A spin-1 Coulomb problem with Rashba coupling, in a Zeeman field

In effective atomic units, H = ½p² + ½(S_xp_y − S_yp_x) − 0.1S_z − 1/r, with spin-1 matrices S. Enclose E, the lowest level with J_z = L_z + S_z = 2, in the 2D continuum.

Bounds, including intermediate ones, are rounded outwards (lower ones down, upper ones up), and each ε up to which W ≥ 0 is proved is rounded down. Gaps and percentages come from the printed numbers.

Without the attraction, H₀ has the lowest band ½p² − √((½p_y)² + (½p_x)² + 0.1²). At its minimum the spin makes an angle with the field whose cosine is 0.4, and the energy is E₀ = −0.5²/2 − 0.1²/0.5 = −0.145.

Absorbing the coupling into a matrix gauge field costs at most (0.25 + 0.25)/2, so the diamagnetic inequality gives E ≥ −2 − 0.25 − 0.1 = −2.35. Giving 0.285p² to the attraction puts its lowest level in this sector, n = 3/2, at −(2/9)/0.57. Then the band of H₀ − 0.285p² starts at −0.5²/0.86 − 0.43·0.1²/0.5 ≥ −0.2993. Together, E ≥ −0.6892. From above, the trial function r e^(−λr) with n, m, spin = 3/2, 1, +1 has ⟨H⟩ = 0.5λ² − (2/3)λ − 0.1, and λ = 0.67 gives E ≤ −0.3222.

To prove E ≥ ε, show that H − ε has no negative eigenvalue. For a share t of the kinetic energy, write H − ε = [t(p² + λ²)/2 − 1/r] + W. The bracket is diagonal in the Sturmians, which are Coulomb functions with the common exponent λ and ⟨1/r⟩ = 1. Its entries are tλn − 1, with n = radial nodes + |m| + ½, so only the first few are negative. If W ≥ 0, then W ≥ WP(PWP)⁻¹PW for any projector P (Aronszajn), and with P on a few Sturmians that leaves a finite matrix. For one function φ, with w = ⟨s, Wφ⟩ on each Sturmian s, the determinant changes sign, so that one negative eigenvalue is lifted, if ⟨φ, Wφ⟩ + Σw²/(tλn − 1) < 0. Sturmians left out of a table have w = 0.

Take t = 0.53, λ = 1 and ε = −0.541. Then the band of H₀ − 0.265p² starts at −0.5²/0.94 − 0.47·0.1²/0.5 ≥ −0.27536. That is at least ε + tλ²/2 = −0.276, so W ≥ 0. For the single Sturmian φ with n, m, spin = 3/2, 1, +1,
  Wφ = [0.705/r + 0.041 + ½(S_xp_y − S_yp_x) − 0.1S_z]φ.
The table has each operator's element between s and φ at λ = 1. By scaling, w is their sum with the weights 0.041, 0.5 and −0.1, plus 0.705 for s = φ.
s (n, m, spin) | overlap | S_xp_y − S_yp_x | S_z | w | tλn − 1 | w²/(tλn − 1)
3/2, 1, +1 | 3/2 | 0 | 3/2 | 0.6165 | −0.205 | −1.854
5/2, 1, +1 | −√3/2 | 0 | −√3/2 | 0.05110 | 0.325 | 0.008034
5/2, 2, 0 | 0 | √6/2 | 0 | 0.6124 | 0.325 | 1.154
The last column and ⟨φ, Wφ⟩ = 0.6165 add up to −0.075 < 0. That lifts the bracket's only negative entry, so E ≥ −0.541.

A mixture φ = Σ c·s does better, at t = 0.53, λ = 0.9 and ε = −0.498. Then the band of H₀ − 0.265p² starts at −0.5²/0.94 − 0.47·0.1²/0.5 ≥ −0.27536. That covers ε + tλ²/2 = −0.28335. With ⟨X⟩ for ⟨s, Xφ⟩ at λ = 0.9,
  w = ⟨s, Wφ⟩ = 0.423·n·c + 0.093⟨1⟩ + 0.5⟨S_xp_y − S_yp_x⟩ − 0.1⟨S_z⟩.
s (n, m, spin) | c | ⟨1⟩ | ⟨S_xp_y − S_yp_x⟩ | ⟨S_z⟩ | w | tλn − 1 | w²/(tλn − 1)
3/2, 1, +1 | 20 | 33.3333 | −12.2474 | 33.3333 | 6.3330 | −0.2845 | −140.97
5/2, 1, +1 | 0 | −17.674 | 0 | −17.674 | 0.12372 | 0.1925 | 0.0795
5/2, 2, 0 | −10 | −27.7778 | 30.8044 | 0 | 2.2439 | 0.1925 | 26.156
7/2, 1, +1 | −1 | −3.8889 | 5.0000 | −3.8889 | 1.0467 | 0.6695 | 1.6364
7/2, 2, 0 | 0 | 12.423 | 0 | 0 | 1.1553 | 0.6695 | 1.9936
7/2, 3, −1 | 3 | 11.667 | −19.365 | −11.667 | −2.9893 | 0.6695 | 13.347
9/2, 1, +1 | 0 | 2.1517 | 0 | 2.1517 | −0.015062 | 1.1465 | 1.98e-4
9/2, 2, 0 | 0 | 0 | −3.4365 | 0 | −1.7183 | 1.1465 | 2.5753
9/2, 3, −1 | 0 | −4.4096 | 0 | 4.4096 | −0.85105 | 1.1465 | 0.632
Here Σ cw = 94.21 and the last column sums to −94.55. Their total is negative, so E ≥ −0.498.

Now P takes all Sturmians with n ≤ N. The upper bound is Rayleigh–Ritz's in the same shells, with its own λ, and both are checked in interval arithmetic.
N | functions | λ | t | lower | upper | gap/binding | seconds, given λ
3/2 | 1 | 1 | 0.53 | −0.541 | −0.32 | 0.63 | 0.009
5/2 | 3 | 1 | 0.494 | −0.5051 | −0.457 | 0.14 | 0.01
7/2 | 6 | 1 | 0.485 | −0.49628 | −0.4938 | 0.0071 | 0.01
11/2 | 12 | 1 | 0.485 | −0.4956278 | −0.495601 | 7.6e-5 | 0.01
15/2 | 18 | 1 | 0.485 | −0.49562147 | −0.49562123 | 6.8e-7 | 0.01
The binding energy obeys 0.35062123 ≤ E₀ − E ≤ 0.35062147, and relative gaps use its lower end. The earlier lower bounds fall short of the best upper one by 529% (diamagnetic inequality), 55% (shared kinetic energy), 13% (one-function projection) and 0.68% (mixture).

Perturbation theory from −2/9 adds −0.1 at first order, and −0.25 (|m| = 2) at second order. Its total, −0.5722, is below the best lower bound by 22% of the binding energy.

At N = 11/2 and λ = 1, a small t leaves more Sturmians with tλn < 1, and a large t makes W ≥ 0 fail sooner:
t | 1/(tλ) | W ≥ 0 is proved up to ε = | lower
0.05 | 20.0 | −0.1756 | none found
0.1 | 10.0 | −0.2069 | none found
0.3 | 3.33 | −0.3426 | −0.495679
0.485 | 2.06 | −0.4956 | −0.4956278
0.74 | 1.35 | −0.8560 | −0.857

The best Ritz function's moments (uncertified), with the first trial's in brackets, are ⟨1/r⟩ ≈ 0.521 (0.447), ⟨r⟩ ≈ 2.47 (2.99), ⟨S_xp_y − S_yp_x⟩ ≈ −0.703 (0) and ⟨S_z⟩ ≈ 0.593 (1.00). The weights of abs(m) = 1, 2 and 3 are 0.6427, 0.3072 and 0.0501.

Other levels, bounded the same way:
sector | level | lower | upper | level − E ≥ | ≤
J_z = 1 | 1 | −2.22308 | −2.22307 | −1.72746 | −1.72744
J_z = 0 | 1 | −2.24020 | −2.24019 | −1.74458 | −1.74456
J_z = −1 | 1 | −2.03281 | −2.03280 | −1.53719 | −1.53717

Varying the Zeeman field:
Zeeman field | E₀ | binding at least | at most
0 | −0.125 | 0.31983 | 0.31984
0.05 | −0.13 | 0.33796 | 0.33797
0.1 | −0.145 | 0.35062 | 0.35063
0.2 | −0.205 | 0.35635 | 0.35637
0.4 | −0.4 | 0.31922 | 0.31923
So the binding energy isn't monotonic in it.